Relaxation rate of a facilitated spin chain with a softened constraint

In equilibrium the sites of an infinite chain independently hold 0 or 1, with probabilities 1/5 and 4/5. Site i is redrawn at rate 1 if at least one of the sets {i + 2}, {i − 2, i − 1} and {i − 1, i + 1} holds only 1's, and at rate 1/20 otherwise. Bound the generator's gap Δ.

All bounds are rounded outwards (lower ones down, upper ones up). The percentage width comes from the printed bounds, as does the percentage after “at least”, which is rounded down.

Minus the generator is H = Σhᵢ, where hᵢ = g(1 − average over site i), and the rate g depends on the context, which is written with a dot for that site. Comparison with independent sites gives Δ ≥ 1/20.

On 2 free sites (in parentheses) between fixed ones, the nonzero blocks of H are
00(00,01,10,11)00 (and 1 more with this spectrum): [[8,−4,−4,0], [−1,5,0,−4], [−1,0,5,−4], [0,−1,−1,2]]/100, eigenvalues 0, 1/20 (×2), 1/10
00(00,01,10,11)01 (and 1 more with this spectrum): [[84,−80,−4,0], [−20,24,0,−4], [−1,0,81,−80], [0,−1,−20,21]]/100, eigenvalues 0, 1/20, 1, 21/20
00(00,01,10,11)10 (and 5 more with this spectrum): [[84,−4,−80,0], [−1,81,0,−80], [−20,0,100,−80], [0,−20,−20,40]]/100, characteristic polynomial x(x − 1)(100x² − 205x + 86), eigenvalues 0, (41 − √305)/40, 1, (41 + √305)/40
00(00,01,10,11)11 (and 4 more with this spectrum): [[8,−4,−4,0], [−1,5,0,−4], [−1,0,5,−4], [0,−1,−1,2]]/5, eigenvalues 0, 1 (×2), 2
01(00,01,10,11)00: [[8,−4,−4,0], [−1,81,0,−80], [−1,0,81,−80], [0,−20,−20,40]]/100, characteristic polynomial x(100x − 81)(100x² − 129x + 10), eigenvalues 0, 0.0828, 81/100, 1.21

On 3 free sites, the slowest blocks of H are
00(000,001,010,011,100,101,110,111)00 (and 1 more with this spectrum): [[12,−4,−4,0,−4,0,0,0], [−1,85,0,−4,0,−80,0,0], [−1,0,9,−4,0,0,−4,0], [0,−1,−1,82,0,0,0,−80], [−1,0,0,0,9,−4,−4,0], [0,−20,0,0,−1,101,0,−80], [0,0,−1,0,−1,0,82,−80], [0,0,0,−20,0,−20,−20,60]]/100, eigenvalues 0, 0.0778, 0.0895, 0.137, 0.577, …
01(000,001,010,011,100,101,110,111)00: [[12,−4,−4,0,−4,0,0,0], [−1,85,0,−4,0,−80,0,0], [−1,0,85,−4,0,0,−80,0], [0,−1,−1,82,0,0,0,−80], [−1,0,0,0,85,−4,−80,0], [0,−20,0,0,−1,101,0,−80], [0,0,−20,0,−20,0,120,−80], [0,0,0,−20,0,−20,−20,60]]/100, eigenvalues 0, 0.119, 0.474, 0.627, 0.850, …

A short certificate, checked exactly, is M = 0.5{h₁,h₂} + 0.5{h₂,h₃} + {h₁,h₃} + ΣᵢΣ_P aᵢ(P) g(P) Pᵢ ≥ 0, where h = Σg(P) P, with one projector P for each context:
context | g | a₁, a₂, a₃ | g − Σa
00·00 | 1/20 | −0.15, −0.1, 0.14 | 0.16
00·01 | 1 | 0.6, −0.02, 0.26 | 0.16
00·10 | 1/20 | −0.15, −1.25, 1.29 | 0.16
00·11 | 1 | 1.35, −0.3, −0.21 | 0.16
01·00 | 1/20 | 0.23, −0.47, 0.13 | 0.16
01·01 | 1 | 0.7, 0.09, 0.05 | 0.16
01·10 | 1 | 0.25, 0.35, 0.24 | 0.16
01·11 | 1 | 0.4, 0.2, 0.24 | 0.16
10·00 | 1/20 | −0.15, −0.45, 0.49 | 0.16
10·01 | 1 | 0.65, 0, 0.19 | 0.16
10·10 | 1/20 | 0.1, −1.4, 1.19 | 0.16
10·11 | 1 | 1.2, −0.3, −0.06 | 0.16
11·00 | 1 | 0.1, 0.25, 0.49 | 0.16
11·01 | 1 | 0.4, 0.05, 0.39 | 0.16
11·10 | 1 | 0.35, 0.3, 0.19 | 0.16
11·11 | 1 | 0.6, 0.15, 0.09 | 0.16
The anticommutators have total weight 1 at each distance up to 2, as in H², and farther terms commute and have products ≥ 0. So the translates of M add up to at most H² − 0.16H, and Δ ≥ 0.16.

Upper bounds. A test function Σₓe^(ikx)uₓ gives Δ ≤ f/S, its Dirichlet form over its variance, per site. Below, [w] is 1 where the string w occurs and 0 elsewhere. For u = [0] at k = 0, f sums probability × rate × |change|² over one direction of each move that contributes: 0(1→0)00 4/625 × 1/100 × 1; 0(1→0)01 16/625 × 1/5 × 1; 0(1→0)10 16/625 × 1/100 × 1; 0(1→0)11 64/625 × 1/5 × 1; 1(1→0)1 64/125 × 1/5 × 1; 01(1→0)00 16/3125 × 1/100 × 1; 01(1→0)01 64/3125 × 1/5 × 1; 11(1→0)0 64/625 × 1/5 × 1. S is the Fourier sum of the covariances at all distances, and both come from unrounded values. The best few distinct bounds from each length of string, with k the best multiple of π/2 or π/3 for each u:
u | mean | covariance at distance 0, 1, … | k | S | f | Δ ≤
[0] | 1/5 | 4/25 | 0 | 4/25 | 0.1529 | 0.956
[01] | 4/25 | 84/625, −16/625 | π | 116/625 | 0.191 | 1.03
[11] | 16/25 | 144/625, 64/625 | 0 | 272/625 | 0.455 | 1.05
[101] | 16/125 | 0.112, −256/15625, 64/15625 | π | 2384/15625 | 2452/15625 | 613/596
[111] | 64/125 | 0.250, 0.147, 0.0655 | 0 | 2112/3125 | 11968/15625 | 17/15
[1111] | 256/625 | 0.242, 0.160, 0.0944, 0.0419 | 0 | 0.834 | 1.01 | 1.22
[11111] | 1024/3125 | 0.220, 0.155, 0.102, 0.0604, … | 0 | 0.909 | 1.19 | 1.31
[111111] | 0.262 | 0.193, 0.141, 0.0991, 0.0655, … | 0 | 223678464/244140625 | 313417728/244140625 | 234/167
Optimizing u on 2, 3, 7, 9 sites (2, 4, 64, 256 parameters, 0.3 s) gives Δ ≤ 0.948, 0.927, 0.850, 0.847 at k = 0.

Lower bounds. Let εₘ be the least nonzero level of m consecutive terms with the worst fixed boundary. Terms more than 2 apart commute, so their products are ≥ 0, and ‖h‖ ≤ 1. Squaring the block and adding its translates, as Knabe did, then gives Δ ≥ (mεₘ − 2²)/(m − 2), which no length below makes positive. More flexibly, a semidefinite program makes Σᵢⱼhᵢhⱼ/(m − |i − j|) − γΣhᵢ/m + Y⊗1 − 1⊗Y ≥ 0 on the block, where Y acts on the excited states of m − 1 terms, within each class of strings that they connect. Over all translates Y cancels and only distant products are missing, so H² ≥ γH and Δ ≥ γ.
m | largest matrix | εₘ ≥ | that boundary | unknowns in Y | γ | seconds
3 | 8 | 0.0777 | 00…00 | 96 | 0.192 | 0.05
4 | 16 | 0.1124 | 00…00 | 448 | 0.275 | 0.1
5 | 32 | 0.1495 | 00…00 | 1920 | 0.353 | 2
6 | 64 | 0.1875 | 00…00 | 7936 | 0.432 | 97
7 | 128 | 0.2258 | 00…00 | – | not run | 0.09
8 | 256 | 0.2637 | 00…00 | – | not run | 0.5

What mattered at m = 5. Each version of that inequality is limited by a worst block state (uncertified), whose products at distance 0, 1, … add up to about the best γ, in units of its energy. With Y = 0 it has 1, 12, 20, 26, 41% of its energy on successive terms (averaged over degenerate states), whereas Y forces equal shares.
version | % of its energy in the leading contexts | products by distance | γ
Y = 0 | 11·00: 41, 00·00: 20, 10·00: 10, 01·00: 9, the rest: 20 | 0.619, −0.222, −0.292, 0.040, 0.006 | 0.151
no products beyond distance 2 | 00·00: 95, 00·01: 3, 01·10: 1, the rest: 1 | 0.087, 0.067, 0.039 | 0.193
full | 00·00: 97, 00·01: 2, the rest: 1 | 0.070, 0.074, 0.051, 0.081, 0.078 | 0.353

So 0.432 ≤ Δ ≤ 0.847, a width of 49% of the upper bound. The level ε₈ ≤ 0.2638, with 5, 6, 14, 14, 15, 15, 15, 16% of its energy on successive terms (averaged over its degenerate states), lies at least 38% below Δ: the ends put it inside the bulk gap.